Pair creation of bosons on a triangle with a tail

The a are boson annihilation operators. Enclose the lowest eigenvalue E₀ of
  (a) H = 11a₁†a₁ + 11a₂†a₂ + 11a₃†a₃ + 8a₄†a₄ + (2a₁a₂ + 2a₁a₃ + 2a₂a₃ + 4a₃a₄ + h.c.)
  (b) H = 8a₁†a₁ + 8a₂†a₂ + 8a₃†a₃ + 8a₄†a₄ + (3a₁a₂ + 2a₁a₃ + 2a₂a₃ + 2a₃a₄ + h.c.)
  (c) H = 8a₁†a₁ + 8a₂†a₂ + 8a₃†a₃ + 8a₄†a₄ + (3a₁a₂ + 3a₁a₃ + 3a₂a₃ + 3a₃a₄ + h.c.)
  (d) H = 12a₁†a₁ + 12a₂†a₂ + 16a₃†a₃ + 12a₄†a₄ − (2a₁a₂ − 3a₁a₃ − 3a₂a₃ − 3a₃a₄ + h.c.)

Bounds are rounded outwards (lower ones down, upper ones up). Percentages come from the rounded numbers as printed.

(a) Write |A|² for A†A, and share each pair term between the squares of its two sites:
  |10a₁ + a₂† + a₃†|² = 2 + 100a₁†a₁ + a₂†a₂ + a₃†a₃ + (10a₁a₂ + 10a₁a₃ + a₃†a₂ + h.c.)
  |a₁† + 10a₂ + a₃†|² = 2 + a₁†a₁ + 100a₂†a₂ + a₃†a₃ + (10a₁a₂ + a₃†a₁ + 10a₂a₃ + h.c.)
  |2a₁† + 2a₂† + 20a₃ + 5a₄†|² = 33 + 4a₁†a₁ + 4a₂†a₂ + 400a₃†a₃ + 25a₄†a₄ + (4a₂†a₁ + 40a₁a₃ + 10a₄†a₁ + 40a₂a₃ + 10a₄†a₂ + 100a₃a₄ + h.c.)
  |3a₃† + 14a₄|² = 9 + 9a₃†a₃ + 196a₄†a₄ + (42a₃a₄ + h.c.)
Subtracting these from H with weights 1/10, 1/10, 1/40, 1/28 leaves R, where
  280R = −433 + 224a₁†a₁ + 224a₂†a₂ + 134a₃†a₃ + 105a₄†a₄ − (28a₂†a₁ + 28a₃†a₁ + 70a₄†a₁ + 28a₃†a₂ + 70a₄†a₂ + h.c.).
The quadratic part of 280R is (35/3)|−2a₁ − 2a₂ + 3a₄|² + (28/57)|19a₁ − 8a₂ − 3a₃|² + (252/209)|11a₂ − 3a₃|² + (1306/11)|a₃|², so E₀ ≥ −433/280 ≥ −1.5465.

For an upper bound, take (11 − a₁†a₂† − a₁†a₃† − a₂†a₃† − 2a₃†a₄†)|0⟩. With amplitudes v₀ and vᵢⱼ, pair couplings g and frequencies ω, the energy is 2v₀Σ gᵢⱼvᵢⱼ + Σ (ωᵢ + ωⱼ)vᵢⱼ² over the squared norm. So ⟨H⟩ = [22·(−14) + 22 + 22 + 22 + 19·4]/128 = −83/64 ≤ −1.2968.

Hence −1.5465 ≤ E₀ ≤ −1.2968, a gap of 19% of the trial energy's depth below the vacuum (at 0). Numerically (uncertified) E₀ ≈ −1.4809, so the upper bound has 74% of the slack.

(b) Take
  |14a₁ + 3a₂† + 2a₃†|² = 13 + 196a₁†a₁ + 9a₂†a₂ + 4a₃†a₃ + (42a₁a₂ + 28a₁a₃ + 6a₃†a₂ + h.c.)
  |3a₁† + 14a₂ + 2a₃†|² = 13 + 9a₁†a₁ + 196a₂†a₂ + 4a₃†a₃ + (42a₁a₂ + 6a₃†a₁ + 28a₂a₃ + h.c.)
  |a₁† + a₂† + 7a₃ + a₄†|² = 3 + a₁†a₁ + a₂†a₂ + 49a₃†a₃ + a₄†a₄ + (a₂†a₁ + 7a₁a₃ + a₄†a₁ + 7a₂a₃ + a₄†a₂ + 7a₃a₄ + h.c.)
  |a₃† + 7a₄|² = 1 + a₃†a₃ + 49a₄†a₄ + (7a₃a₄ + h.c.)
Subtracting these from H with weights 1/28, 1/28, 1/7, 1/7 leaves R, where
  28R = −42 + 15a₁†a₁ + 15a₂†a₂ + 16a₃†a₃ + 24a₄†a₄ − (4a₂†a₁ + 6a₃†a₁ + 4a₄†a₁ + 6a₃†a₂ + 4a₄†a₂ + h.c.).
Its quadratic part is diagonally dominant, hence nonnegative, so E₀ ≥ −3/2 = −1.5.

For an upper bound, take (16 − 3a₁†a₂† − 2a₁†a₃† − 2a₂†a₃† − 2a₃†a₄†)|0⟩. So ⟨H⟩ = [32·(−21) + 16·9 + 16·4 + 16·4 + 16·4]/277 = −336/277 ≤ −1.2129.

Hence −1.5 ≤ E₀ ≤ −1.2129, a gap of 24% of the trial energy's depth below the vacuum (at 0). Numerically E₀ ≈ −1.4222, so the upper bound has 73% of the slack.

(c) Take
  |4a₁ + a₂† + a₃†|² = 2 + 16a₁†a₁ + a₂†a₂ + a₃†a₃ + (4a₁a₂ + 4a₁a₃ + a₃†a₂ + h.c.)
  |a₁† + 4a₂ + a₃†|² = 2 + a₁†a₁ + 16a₂†a₂ + a₃†a₃ + (4a₁a₂ + a₃†a₁ + 4a₂a₃ + h.c.)
  |a₁† + a₂† + 4a₃ + a₄†|² = 3 + a₁†a₁ + a₂†a₂ + 16a₃†a₃ + a₄†a₄ + (a₂†a₁ + 4a₁a₃ + a₄†a₁ + 4a₂a₃ + a₄†a₂ + 4a₃a₄ + h.c.)
  |3a₃† + 14a₄|² = 9 + 9a₃†a₃ + 196a₄†a₄ + (42a₃a₄ + h.c.)
Subtracting these from H with weights 3/8, 3/8, 3/8, 1/28 leaves R, where
  56R = −165 + 70a₁†a₁ + 70a₂†a₂ + 52a₃†a₃ + 35a₄†a₄ − (21a₂†a₁ + 21a₃†a₁ + 21a₄†a₁ + 21a₃†a₂ + 21a₄†a₂ + h.c.).
The quadratic part of 56R is (7/5)|−3a₁ − 3a₂ + 5a₄|² + (7/205)|41a₁ − 24a₂ − 15a₃|² + (91/697)|17a₂ − 15a₃|² + (254/17)|a₃|², so E₀ ≥ −165/56 ≥ −2.9465.

For an upper bound, take (6 − a₁†a₂† − a₁†a₃† − a₂†a₃† − a₃†a₄†)|0⟩. So ⟨H⟩ = [12·(−12) + 16 + 16 + 16 + 16]/40 = −2.

Hence −2.9465 ≤ E₀ ≤ −2, a gap of 47% of the trial energy's depth below the vacuum (at 0). Numerically E₀ ≈ −2.6683, so the upper bound has 71% of the slack.

(d) Take
  |22a₁ − 2a₂† + 3a₃†|² = 13 + 484a₁†a₁ + 4a₂†a₂ + 9a₃†a₃ − (44a₁a₂ − 66a₁a₃ + 6a₃†a₂ + h.c.)
  |−2a₁† + 22a₂ + 3a₃†|² = 13 + 4a₁†a₁ + 484a₂†a₂ + 9a₃†a₃ − (44a₁a₂ + 6a₃†a₁ − 66a₂a₃ + h.c.)
  |a₁† + a₂† + 10a₃ + a₄†|² = 3 + a₁†a₁ + a₂†a₂ + 100a₃†a₃ + a₄†a₄ + (a₂†a₁ + 10a₁a₃ + a₄†a₁ + 10a₂a₃ + a₄†a₂ + 10a₃a₄ + h.c.)
  |3a₃† + 22a₄|² = 9 + 9a₃†a₃ + 484a₄†a₄ + (66a₃a₄ + h.c.)
Subtracting these from H with weights 1/44, 1/44, 3/20, 1/44 leaves R, where
  220R = −274 + 167a₁†a₁ + 167a₂†a₂ + 85a₃†a₃ + 187a₄†a₄ − (33a₂†a₁ − 30a₃†a₁ + 33a₄†a₁ − 30a₃†a₂ + 33a₄†a₂ + h.c.).
Its quadratic part is diagonally dominant, hence nonnegative, so E₀ ≥ −137/110 ≥ −1.2455.

For an upper bound, take (10 + a₁†a₂† − a₁†a₃† − a₂†a₃† − a₃†a₄†)|0⟩. So ⟨H⟩ = [20·(−11) + 24 + 28 + 28 + 28]/104 = −14/13 ≤ −1.0769.

Hence −1.2455 ≤ E₀ ≤ −1.0769, a gap of 16% of the trial energy's depth below the vacuum (at 0). Numerically E₀ ≈ −1.1777, so the upper bound has 60% of the slack.